A ring of 20 squares around 1/10 of a flux quantum

· A B C D E
F G ○ ○ H I
J K ○ ○ L ·
M N O P Q ·
R S · · T ·

A flux f = 1/10 threads the hole ○, and the lettered unit squares are field-free, with Neumann walls. Bound the lowest eigenvalue λ₁ of the continuum magnetic Laplacian.

Bounds, including those on the difference between two levels, are rounded outwards (lower ones down, upper ones up). Gaps and that difference come from the printed bounds.

For an upper bound, let ψ have constant modulus, and let its phase change only across the strips from the hole to the outside: B, C, L, O and P of length 1; FG, HI and JK of length 2. They add like resistors, to Σ1/length = 13/2, so λ₁ ≤ (π/5)²/(20×13/2) ≤ 0.00304.

From below, split ψ into its means on the squares and a remainder, which costs at least π². That gives 1/λ₁ ≤ 1/a + 1/π², where a is the lowest level of the squares' graph Laplacian, with the phase π/5 on NO. Less 0.00178, that matrix has these Gaussian pivots:

square | neighbours | diagonal | pivot
A | B G | 1.99822 | 1.998
B | A C | 1.99822 | 1.498
C | B D | 1.99822 | 1.331
D | C E H | 2.99822 | 2.247
E | D I | 1.99822 | 1.553
F | G J | 1.99822 | 1.998
G | A F K | 2.99822 | 1.710
H | D I L | 2.99822 | 2.413
I | E H | 1.99822 | 0.659
J | F K M | 2.99822 | 2.348
K | G J N | 2.99822 | 1.679
L | H Q | 1.99822 | 1.137
M | J N R | 2.99822 | 2.386
N | K M O S | 3.99822 | 2.651
O | N P | 1.99822 | 1.621
P | O Q | 1.99822 | 1.381
Q | L P T | 2.99822 | 1.359
R | M S | 1.99822 | 1.407
S | N R | 1.99822 | 0.251
T | Q | 0.99822 | 4.2×10⁻⁵

All 20 are positive, so a > 0.00178 and λ₁ ≥ 0.00177. On Crouzeix–Raviart triangles of diameter h:

h | edges | Liu's bound | linear Ritz | gap/Ritz | time
1 | 136 | 0.00194 | 0.00237 | 18% | 20 ms
1/2 | 512 | 0.00205 | 0.00223 | 8.1% | 60 ms
1/4 | 1984 | 0.002102 | 0.002171 | 3.2% | 90 ms
1/8 | 7808 | 0.002122 | 0.002150 | 1.3% | 0.4 s

Given Liu's bound on a higher level, Lehmann–Goerisch with quartic elements encloses two.

f | graph bound | given | λ₁ | λ₂ | strips' bound
1/16 | 0.000696 | λ₃ ≥ 0.284 | 0.0008352 to 0.0008353 | 0.1457 to 0.1458 | π²/8320 ≤ 0.00119
1/10 | 0.00177 | λ₃ ≥ 0.29 | 0.002135 to 0.002136 | 0.1408 to 0.1409 | π²/3250 ≤ 0.00304
1/8 | 0.00277 | λ₃ ≥ 0.295 | 0.003332 to 0.003333 | 0.1367 to 0.1368 | π²/2080 ≤ 0.00475
1/4 | 0.0109 | λ₃ ≥ 0.325 | 0.01318 to 0.01319 | 0.1100 to 0.1101 | π²/520 ≤ 0.0190
3/8 | 0.0240 | λ₃ ≥ 0.355 | 0.02890 to 0.02891 | 0.08123 to 0.08124 | 9π²/2080 ≤ 0.0428
7/16 | 0.0315 | λ₃ ≥ 0.365 | 0.03804 to 0.03805 | 0.06857 to 0.06859 | 49π²/8320 ≤ 0.0582
1/2 | 0.0364 | λ₃ ≥ 0.369 | 0.04379 to 0.04380 | 0.06163 to 0.06164 | π²/130 ≤ 0.0760

At f = 1/2 they avoid crossing by 0.0178 to 0.0179, and the lower quartic state has these probabilities, in percent and uncertified:

   ·  5.2  2.9  0.9  0.1 <0.1
 8.3  7.2    ○    ○  0.1 <0.1
 9.1  8.6    ○    ○  1.1    ·
 9.7  9.1  7.1  4.5  2.8    ·
10.2  9.8    ·    ·  3.3    ·